The 4dσ level of OLi¹⁰⁺ at R = 4 bohr

An electron in ℝ³ has H = −½Δ − 8/r_A − 3/r_B in atomic units, with A and B fixed 4 apart. In ξ = (r_A+r_B)/4 and η = (r_B−r_A)/4, 4dσ has axial angular momentum m = 0, one node in ξ and 2 nodes in η. We enclose the 4dσ eigenvalue E.

Bounds are rounded outwards (lower ones down, upper ones up). Gaps and percentages come from the printed numbers, unless stated otherwise.

At R = 0 the level is the 4d state of charge 11, at −121/32. 2sσ, 3pσ and 4dσ never cross, so at large R they end at −8 (n = 2 on A), −32/9 (n = 3 on A) and −2 (n = 4 on A), 4dσ with parabolic numbers n₁ = 1, n₂ = 2.

With E = −(1/8)p², 2r_Ar_B(H−E) splits into
X = −∂(ξ²−1)∂ + p²(ξ²−1) − 44ξ on ξ > 1 and Y = −∂(1−η²)∂ + p²(1−η²) − 20η on |η| < 1.
Let α be X's second eigenvalue, and β Y's third. Both grow with p, and they cancel at the p of 4dσ. So any p and λ with α ≥ λ ≥ −β prove E ≥ −(1/8)p², and the reverse inequalities prove the reverse.

For a lower bound take p = 4.83 and λ = −24.3, and put ν = 44/2p = 2200/483 and x = 9.66(ξ−1). Expand in Laguerre functions, f = e^(−x/2) Σ cₖLₖ(x). X is the diagonal 19.32(k+1/2) − ν(ν−1) − 44, plus D†D with D = x d/dx + x/2 − 1717/483. D†D is a sum of squares that link neighbouring k. Dropping the squares that reach k ≥ 4 can only lower X + 24.3. It leaves a diagonal tail ≥ 51.0 and this form, exact in the proof and rounded here:
−26.23c₀² − 6.912c₁² + 12.41c₂² + 31.73c₃² + (3.555c₀ + c₁)² + (2.555c₁ + 2c₂)² + (1.555c₂ + 3c₃)².
Gaussian elimination, here and below on the exact form, gives the pivots −13.6 (c₀), 1.54 (c₁), 1.93 (c₂), 29.4 (c₃). Each negative one counts an eigenvalue under λ, and with one negative pivot, α ≥ −24.3.

On series Σ (2l+1)uₗPₗ(η) of Legendre polynomials, Y − 24.3 has the form Σ [(2l+1)(l²+l−44.3)uₗ² + 20(l+1)(uₗ−uₗ₊₁)² + 23.3289(l+1)(l+2)(uₗ−uₗ₊₂)²/(2l+3)]. Dropping the squares that reach l ≥ 10 leaves a tail ≥ 65.7 and this symmetric 10×10 band matrix:
l | diagonal | to l+1 | to l+2 | pivot
0 | −8.747 | −20 | −15.55 | −8.75
1 | −38.91 | −40 | −27.99 | 6.82
2 | −35.96 | −60 | −39.99 | −11.2
3 | −6.263 | −80 | −51.84 | 425
4 | 64.92 | −100 | −63.62 | 114
5 | 189.9 | −120 | −75.37 | 133
6 | 380.8 | −140 | −87.09 | 148
7 | 649.7 | −160 | −98.80 | 246
8 | 898.0 | −180 | – | 491
9 | 1147 | – | – | 925
With 2 negative pivots, β ≥ 24.3 and E ≥ −(1/8)(4.83)² ≥ −2.917.

For an upper bound keep every square, but set the coefficients with k ≥ 4 or l ≥ 10 to zero, which can only raise α and β. At p = 4.8, λ = −24.4 and ν = 55/12, X + 24.4 gives
−26.42c₀² − 7.224c₁² + 11.98c₂² + 31.18c₃² + (3.583c₀ + c₁)² + (2.583c₁ + 2c₂)² + (1.583c₂ + 3c₃)² + (0.5833c₃)²,
with pivots −13.6 (c₀), 1.40 (c₁), −0.648 (c₂), 75.3 (c₃), so α < −24.4. Y − 24.4 gives Σ [(2l+1)(l²+l−44.4)uₗ² + 20(l+1)(uₗ−uₗ₊₁)² + 23.04(l+1)(l+2)(uₗ−uₗ₊₂)²/(2l+3)]:
l | diagonal | to l+1 | to l+2 | pivot
0 | −9.04 | −20 | −15.36 | −9.04
1 | −39.55 | −40 | −27.65 | 4.70
2 | −37.14 | −60 | −39.50 | −18.8
3 | −7.952 | −80 | −51.2 | 315
4 | 62.73 | −100 | −62.84 | 99.4
5 | 187.2 | −120 | −74.44 | 114
6 | 377.7 | −140 | −86.02 | 82.2
7 | 646.0 | −160 | −97.58 | −172
8 | 1004 | −180 | – | 1955
9 | 1465 | – | – | 1518
With 3 negative pivots, β < 24.4 and E < −2.880.

Keeping N Laguerre and L Legendre terms, and tuning p, gives these bounds on E. The spreads are the distances between the two bounds on α, and on β, at the true p.
N | L | α spread | β spread | lower | upper | gap/(−E) | time
0 | 0 | – | – | −12.8 | none | – | 5 ms
3 | 4 | 0.2 | 18 | −5.33 | −2.75 | 89% | 6 ms
3 | 6 | 0.2 | 3 | −3.23 | −2.83 | 14% | 7 ms
3 | 8 | 0.2 | 0.8 | −2.960 | −2.888 | 2.5% | 7 ms
4 | 10 | 0.0003 | 0.02 | −2.8992 | −2.8978 | 0.048% | 7 ms
4 | 12 | 0.0003 | 0.0001 | −2.898000 | −2.897966 | 0.0012% | 7 ms
5 | 14 | 2×10⁻⁷ | 4×10⁻⁷ | −2.897972616 | −2.897972568 | 1.7×10⁻⁶% | 7 ms
The first row, with no squares, solves 6p + 22/p − 484/p² = 58. With long cuts but one whole group of squares omitted, the bound is −5.86 without p²(1−η²) (102% too low), −5.00 without 20(1−η) (73% too low) and −3.39 without D†D (17% too low).

Uncertified, the eigenfunctions of X and Y for 4dσ have ⟨ξ⟩ = 1.374, ⟨ξ²⟩ = 1.983, ⟨η⟩ = −0.061 and ⟨η²⟩ = 0.357. So ⟨1/r_A⟩ = (1/2)(1.374 − 0.061)/(1.983 − 0.357) = 0.404, ⟨1/r_B⟩ = (1/2)(1.374 + 0.061)/(1.983 − 0.357) = 0.441. Their unrounded values give ⟨−½Δ⟩ = 1.66 and, by the virial theorem, dE/dR = 0.31.

Changing B's charge at R = 4, cuts that reach a gap of 0.01% before rounding give:
Z_B | p | N | L | E
0 | 4.0 | 4 | 12 | [−2.0001, −1.9999]
0.75 | 4.2 | 4 | 12 | [−2.2044, −2.2043]
1.5 | 4.4 | 4 | 11 | [−2.4163, −2.4159]
2.25 | 4.6 | 4 | 11 | [−2.6388, −2.6384]
3 | 4.8 | 4 | 11 | [−2.8982, −2.8979]
3.75 | 5.3 | 4 | 9 | [−3.4570, −3.4567]
4.5 | 5.8 | 4 | 9 | [−4.2575, −4.2574]